Spin conditions in density-matrix bounds: H₂NP, (6e, 6o)

The model geometry, chosen for the triplet, is Cs, with these bond lengths in Å: P–N 1.70; each N–H 1.02. Angles: H1–N–H2 112°, H1–N–P 120°. H is the Coulomb Hamiltonian of 6 electrons in the 6 natural orbitals of a CASSCF/cc-pVDZ solution, averaged equally over ³A″ and ¹A′, with 9 inner orbitals (8 a′, 1 a″) kept full. This finite model is defined by its integrals in double precision, and its lower bounds say nothing about the continuum.

Orbitals (Cs labels; main atomic weights):
1 (a′): σ(N–H); N 2p 40%, H 1s 36%
2 (a″): σ(N–H); N 2p 61%, H 1s 37%
3 (a″): P 3p
4 (a′): π*(P–N); P 3p 87%, N 2p 12%
5 (a′): σ*(N–H); H 1s 57%, N 2s 20%
6 (a″): σ*(N–H); H 1s 58%, N 2p 36%

The determinant Φ with occupations |221100⟩ and unpaired spins up lies at −396.3198 hartree. E is H's lowest triplet eigenvalue, in millihartree (mEh) from there, and −E will be called the correlation energy. How much does each way of imposing the spin tighten the lower bound, and can the bounds order the triplet and the singlet of this H?

Energy bounds are rounded outwards (lower ones down, upper ones up). The gaps and percentages that follow come from the printed numbers.

⟨H⟩ is linear in the one- and two-electron density matrices (the moments), so its minimum under conditions that every state obeys is a lower bound, here certified in interval arithmetic. The minimizing moments are called the optimum. With annihilators a, occupations n = a†a and their total N, ⟨B†B⟩ ≥ 0 for any linear combination B of monomials aa (D), a†a† (Q) or a†a (G). For aaa (T1) or a†aa (T2), the three-electron terms cancel in ⟨B†B + BB†⟩ ≥ 0. T2′ is ⟨B†B + CC†⟩ ≥ 0, where C is of type a†aa and B adds single annihilators to it.

Full CI (99 ³A″ functions) gives a state Ψ with the leading weights |221100⟩ 0.981, |111111⟩ 0.0076, |201102⟩ 0.0045, |021120⟩ 0.0041, |201120⟩ 0.0012, |021102⟩ 0.00044 and occupations 1.983, 1.980, 1.000, 1.000, 0.019, 0.018. Ψ proves E ≤ −40.833 and is numerically exact, so a lower bound's gap to that is its own slack. The lowest singlet (¹A′, led by |222000⟩ 0.920, |220200⟩ 0.061) is at most −18.220, the lowest quintet (⁵A″, led by |211101⟩ 0.681, |121110⟩ 0.308) is at most 736.5 and the lowest septet (⁷A″, led by |111111⟩ 1.00) is at most 1538.1.

With only ⟨X(N − 6)⟩ = 0, for X = 1 or a†a, every spin is admitted. ⟨X(S_z − 1)⟩ = 0 admits every S ≥ 1. ⟨S²⟩ = 2 on spin-averaged moments admits mixtures, such as 2/3 singlet and 1/3 quintet (2/3×0 + 1/3×6 = 2). Those trial states give 2/3×(−18.220) + 1/3×736.5 ≈ 233.4, which is above E, so this mixture does no harm. One can also fix ⟨S²⟩ together with any S_z of the triplet. In the top component, S_z = 1, which is Ψ's and has 4 ↑ and 2 ↓ electrons, ⟨S₋S₊⟩ = 2 − 1×2 = 0, so ⟨XS₊⟩ = 0 as well.

Lower bounds on E, with gaps over the correlation energy:
imposed | moments | DQG | DQG+T1 | DQG+T1+T2′ | seconds | ⟨S²⟩ at DQG
no spin | 201 | −43.47 (6.5%) | −41.395 (1.4%) | −40.890 (0.14%) | 0.08/0.2/0.7 | 1.97
S², averaged | 201 | −43.44 (6.4%) | −41.335 (1.2%) | −40.889 (0.14%) | 0.07/0.1/0.6 | 2.00
S_z = 1 alone | 498 | −41.909 (2.6%) | −40.958 (0.31%) | −40.845 (0.029%) | 0.2/0.4/3.1 | 2.00
S², S_z = 0 | 498 | −43.26 (5.9%) | −41.218 (0.94%) | −40.885 (0.13%) | 0.3/0.6/3.4 | 2.00
S², S_z = 1, S₊ | 498 | −41.898 (2.6%) | −40.958 (0.31%) | −40.844 (0.027%) | 0.2/0.4/2.1 | 2.00

The top component closes 59% of the averaged DQG gap.

Even in the top component, the DQG optimum violates T1, for example on orbitals 1, 2 [σ(N–H)] and 5, 6 [σ*(N–H)]. Take B₁ = a₆↑a₂↓a₁↑ and B₂ = a₅↑a₁↓a₁↑ (braces are anticommutators).
rounded mean of | Ψ | DQG
{B₁†, B₁} = n₁↑n₂↓n₆↑ + (1−n₁↑)(1−n₂↓)(1−n₆↑) = 1 − n₁↑ − n₂↓ − n₆↑ + n₁↑n₂↓ + n₁↑n₆↑ + n₂↓n₆↑ | 0.0051 | 0.0039
{B₂†, B₂} = n₁↑n₁↓n₅↑ + (1−n₁↑)(1−n₁↓)(1−n₅↑) | 0.0017 | 0.0004
{B₁†, B₂} = [n₁↑ + (1−n₁↑)]a†₂↓a†₆↑a₅↑a₁↓ = a†₂↓a†₆↑a₅↑a₁↓ | −0.0028 | −0.0026
In the last column the cross term's size exceeds the Cauchy–Schwarz limit √(0.0039×0.0004) = 0.0012. For B = B₁ + 2B₂, ⟨B†B + BB†⟩ = 0.0039 + 4×0.0004 − 4×0.0026 = −0.0049, against 0.0007 in Ψ. Alone, this 2×2 block gives E ≥ −41.849, closing 4.6% of the gap.

There too, the DQG optimum violates T2, for example on orbitals 1, 2 [σ(N–H)] and 5, 6 [σ*(N–H)]. Take B₁ = a†₅↑a₅↓a₂↓ and B₂ = a†₆↑a₅↓a₁↓.
rounded mean of | Ψ | DQG
{B₁†, B₁} = n₂↓(1−n₅↑)n₅↓ + (1−n₂↓)n₅↑(1−n₅↓) = n₅↑ − n₂↓n₅↑ + n₂↓n₅↓ − n₅↑n₅↓ | 0.0052 | 0.0038
{B₂†, B₂} = n₁↓n₅↓(1−n₆↑) + (1−n₁↓)(1−n₅↓)n₆↑ | 0.0017 | 0.0005
{B₁†, B₂} = −[n₅↓ + (1−n₅↓)]a†₂↓a†₆↑a₅↑a₁↓ = −a†₂↓a†₆↑a₅↑a₁↓ | 0.0028 | 0.0026
In the last column the cross term's size exceeds the Cauchy–Schwarz limit √(0.0038×0.0005) = 0.0014. For B = B₁ − 2B₂, ⟨B†B + BB†⟩ = 0.0038 + 4×0.0005 − 4×0.0026 = −0.0046, against 0.0008 in Ψ. Alone, this 2×2 block gives E ≥ −41.851, closing 4.4% of the gap.

With averaged moments, the DQG optimum violates T1, for example on orbitals 1, 2 [σ(N–H)], 4 [π*(P–N)] and 5, 6 [σ*(N–H)]. Take B₁ = a₅↓a₄↑a₁↑ and B₂ = a₆↓a₄↑a₂↑.
rounded mean of | averaged Ψ | DQG
{B₁†, B₁} = n₁↑n₄↑n₅↓ + (1−n₁↑)(1−n₄↑)(1−n₅↓) = 1 − n₁↑ − n₄↑ − n₅↓ + n₁↑n₄↑ + n₁↑n₅↓ + n₄↑n₅↓ | 0.0038 | 0.0013
{B₂†, B₂} = n₂↑n₄↑n₆↓ + (1−n₂↑)(1−n₄↑)(1−n₆↓) | 0.0038 | 0.0003
{B₁†, B₂} = [n₄↑ + (1−n₄↑)]a†₁↑a†₅↓a₆↓a₂↑ = a†₁↑a†₅↓a₆↓a₂↑ | −0.0028 | −0.0025
In the last column the cross term's size exceeds the Cauchy–Schwarz limit √(0.0013×0.0003) = 0.0006. For B = B₁ + B₂, ⟨B†B + BB†⟩ = 0.0013 + 0.0003 − 2×0.0025 = −0.0034, against 0.0020 in the averaged Ψ.

The singlet is bounded with averaged moments and ⟨S²⟩ = 0. With the top component's bounds and the two trial energies, that encloses its height above the triplet.
conditions | singlet ≥ | at least | at most
DQG | −20.62 | −20.62 − (−40.833) = 20.213 | −18.220 − (−41.898) = 23.678
DQG+T1 | −18.554 | −18.554 − (−40.833) = 22.279 | −18.220 − (−40.958) = 22.738
DQG+T1+T2′ | −18.270 | −18.270 − (−40.833) = 22.563 | −18.220 − (−40.844) = 22.624
DQG proves that the triplet is the lower of the two in these orbitals, and the last rung pins the splitting to a width of 0.061, or 0.27% of the trial energies' difference.